Cluster expansion of a lattice gas on the two-leg ladder: how to share the energy among clusters

The infinite two-leg ladder consists of the integer points (x, y) with y = 0 or 1, with metric R² = x² + y². Each site has an occupation n = 0 or 1, and H = Σ V nᵢnⱼ + Σ W nᵢnⱼnₖ − Σ μ nᵢ, counting each pair once, with couplings labelled by symmetry class. W₁ acts on every image of the right triangle (0,0), (1,0), (0,1) (2 per site). W₂ acts on every image of the straight row (0,0), (1,0), (2,0) (1 per site).

class | R² | example | pairs per site
1 | 1 | (0,0) to (1,0) | 1
1′ | 1 | (0,0) to (0,1) | 1/2
2 | 2 | (0,0) to (1,1) | 1

Bound the ground-state energy per site, E₀, for (V₁, V₁′, V₂, W₁, W₂, μ) = (10, 5, 5, 2, 1, 31), (10, 11, 3, 1, 1, 35) and (8, 7, 3, −1, −1, 8).

With spatial averages θ = ⟨n⟩, P = ⟨nᵢnⱼ⟩ and T = ⟨nᵢnⱼnₖ⟩, the energy per site is E = V₁P₁ + (1/2)V₁′P₁′ + V₂P₂ + 2W₁T₁ + W₂T₂ − μθ. If a cluster's energy ε averages to E over its symmetry images, then E₀ ≥ min ε. Equal shares divide each coefficient by the number of such terms in the cluster. Optimized shares, from a linear program, move weight between terms that are congruent under the lattice's symmetries. Consistent marginals also allow differences of congruent products that are not in H, which average to zero too. Every bound is checked exactly on all states. The clusters need not be nested, and a site's letter also stands for its value.

sites | cluster | terms in θ, P₁, P₁′, P₂, T₁, T₂ | states up to symmetry
4 | a (−1,0), b (0,0), c (1,0), d (0,1) | 4, 2, 1, 2, 2, 1 | 12
6 | a (0,0), b (1,0), c (2,0), d (0,1), e (1,1), f (2,1) | 6, 4, 3, 4, 8, 2 | 24
8 | a (−1,0), b (0,0), c (1,0), d (2,0), e (−1,1), f (0,1), g (1,1), k (2,1) | 8, 6, 4, 6, 12, 4 | 76
10 | a (−1,0), b (0,0), c (1,0), d (2,0), e (3,0), f (−1,1), g (0,1), k (1,1), l (2,1), m (3,1) | 10, 8, 5, 8, 16, 6 | 288
12 | a (−2,0), b (−1,0), c (0,0), d (1,0), e (2,0), f (3,0), g (−2,1), k (−1,1), l (0,1), m (1,1), o (2,1), p (3,1) | 12, 10, 6, 10, 20, 8 | 1072

The 6-site cluster can be checked by hand. The table below lists its states up to symmetry, with their sums of the terms in θ, P₁, P₁′, P₂, T₁, T₂, and their energies.
For (10, 5, 5, 2, 1, 31), equal shares for (θ, P₁, P₁′, P₂, T₁, T₂) are (−31/6, 5/2, 5/6, 5/4, 1/2, 1/2), which gives ε₁ ≥ −19. Adding (11/12)(a + c + d + f) − (11/6)(b + e) + (13/24)(ad + cf) − (13/12)be, which averages to 0, gives ε₁′ ≥ −57/4.
For (10, 11, 3, 1, 1, 35), equal shares are (−35/6, 5/2, 11/6, 3/4, 1/4, 1/2), which gives ε₂ ≥ −59/3. Adding (3/4)(a + c + d + f) − (3/2)(b + e) + (1/6)(ad + cf) − (1/3)be, which averages to 0, gives ε₂′ ≥ −49/3.
For (8, 7, 3, −1, −1, 8), equal shares are (−4/3, 2, 7/6, 3/4, −1/4, −1/2), which gives ε₃ ≥ −3. Adding (1/8)(a + c + d + f) − (1/4)(b + e), which averages to 0, gives ε₃′ ≥ −5/2.

abcdef | sums of its terms | 12ε₁ | 8ε₁′ | 12ε₂ | 12ε₂′ | 12ε₃ | 24ε₃′
000000 | 0, 0, 0, 0, 0, 0 | 0 | 0 | 0 | 0 | 0 | 0
000001 | 1, 0, 0, 0, 0, 0 | −62 | −34 | −70 | −61 | −16 | −29
000010 | 1, 0, 0, 0, 0, 0 | −62 | −56 | −70 | −88 | −16 | −38
000011 | 2, 1, 0, 0, 0, 0 | −94 | −70 | −110 | −119 | −8 | −19
000101 | 2, 0, 0, 0, 0, 0 | −124 | −68 | −140 | −122 | −32 | −58
000111 | 3, 2, 0, 0, 0, 1 | −120 | −80 | −144 | −144 | −6 | −12
001001 | 2, 0, 1, 0, 0, 0 | −114 | −57 | −118 | −98 | −18 | −30
001010 | 2, 0, 0, 1, 0, 0 | −109 | −80 | −131 | −140 | −23 | −49
001011 | 3, 1, 1, 1, 1, 0 | −125 | −79 | −146 | −144 | −4 | −8
001100 | 2, 0, 0, 0, 0, 0 | −124 | −68 | −140 | −122 | −32 | −58
001101 | 3, 0, 1, 0, 0, 0 | −176 | −91 | −188 | −159 | −34 | −59
001110 | 3, 1, 0, 1, 0, 0 | −141 | −94 | −171 | −171 | −15 | −30
001111 | 4, 2, 1, 1, 1, 1 | −151 | −89 | −180 | −169 | −2 | −1
010010 | 2, 0, 1, 0, 0, 0 | −114 | −114 | −118 | −158 | −18 | −48
010011 | 3, 1, 1, 1, 1, 0 | −125 | −114 | −146 | −177 | −4 | −17
010101 | 3, 0, 0, 2, 0, 0 | −156 | −104 | −192 | −192 | −30 | −60
010111 | 4, 2, 1, 2, 2, 1 | −130 | −110 | −168 | −190 | 4 | 2
011011 | 4, 2, 2, 2, 4, 0 | −114 | −95 | −146 | −166 | 18 | 30
011101 | 4, 1, 1, 2, 1, 0 | −172 | −103 | −207 | −196 | −11 | −19
011110 | 4, 2, 1, 2, 2, 0 | −136 | −114 | −174 | −196 | 10 | 14
011111 | 5, 3, 2, 3, 5, 1 | −119 | −91 | −168 | −179 | 26 | 49
101101 | 4, 0, 2, 0, 0, 0 | −228 | −114 | −236 | −196 | −36 | −60
101111 | 5, 2, 2, 2, 2, 1 | −182 | −98 | −216 | −194 | 2 | 10
111111 | 6, 4, 3, 4, 8, 2 | −102 | −68 | −162 | −162 | 42 | 84

For (10, 5, 5, 2, 1, 31), take particles only where x ≡ 0 mod 2 (4-site cell). Its moments (θ, P₁, P₁′, P₂, T₁, T₂) are (1/2, 0, 1/2, 0, 0, 0), so E₀ ≤ −57/4. The table gives a lowest state of each cluster under equal shares, and its lower bounds. Gaps, in brackets, are relative to the ordering energy (a uniformly random configuration’s energy minus this one’s), −21/2 + 57/4 = 15/4. Consistent marginals gain nothing over optimized shares on these clusters.

sites | lowest state | equal | optimized
4 | 1011 | −73/4 (107%) | −29/2 (6.7%)
6 | 101101 | −19 (127%) | −57/4
8 | 10111101 | −31/2 (33%) | −57/4
10 | 1010110101 | −171/10 (76%) | −57/4
12 | 101011101101 | −931/60 (34%) | −57/4

So E₀ = −57/4. On 4 sites equal shares pick 1011, which, averaged over the cluster's symmetries, gives ⟨b⟩ = 0 but ⟨d⟩ = 1, although these are congruent.

For (10, 11, 3, 1, 1, 35), take vacancies only where x + y ≡ 0 mod 3 (6-site cell). Its moments are (2/3, 1/3, 1/3, 1/2, 1/6, 0), so E₀ ≤ −49/3. Gaps, in brackets, are relative to the ordering energy, −25/2 + 49/3 = 23/6. Consistent marginals gain nothing over optimized shares on these clusters.

sites | lowest state | equal | optimized
4 | 1011 | −93/4 (180%) | −101/6 (13%)
6 | 101101 | −59/3 (87%) | −49/3
8 | 10111101 | −55/3 (52%) | −49/3
10 | 1010111011 | −361/20 (45%) | −49/3
12 | 101011110101 | −89/5 (38%) | −49/3

So E₀ = −49/3.

For (8, 7, 3, −1, −1, 8), take particles only where x + y ≡ 0 mod 2 (4-site cell). Its moments are (1/2, 0, 0, 1/2, 0, 0), so E₀ ≤ −5/2. Gaps, in brackets, are relative to the ordering energy, −3/4 + 5/2 = 7/4. Consistent marginals gain nothing over optimized shares on these clusters.

sites | lowest state | equal | optimized
4 | 1010 | −4 (86%) | −8/3 (9.5%)
6 | 101101 | −3 (29%) | −5/2
8 | 01011001 | −21/8 (7.1%) | −5/2
10 | 1010110101 | −27/10 (11%) | −5/2
12 | 010101100101 | −38/15 (1.9%) | −5/2

So E₀ = −5/2. On 4 sites equal shares pick 1010, which gives ⟨a⟩ = 1 but ⟨d⟩ = 0.

The linear programs for the two largest clusters took 0.1 s on 10 sites and 0.7 s on 12 sites.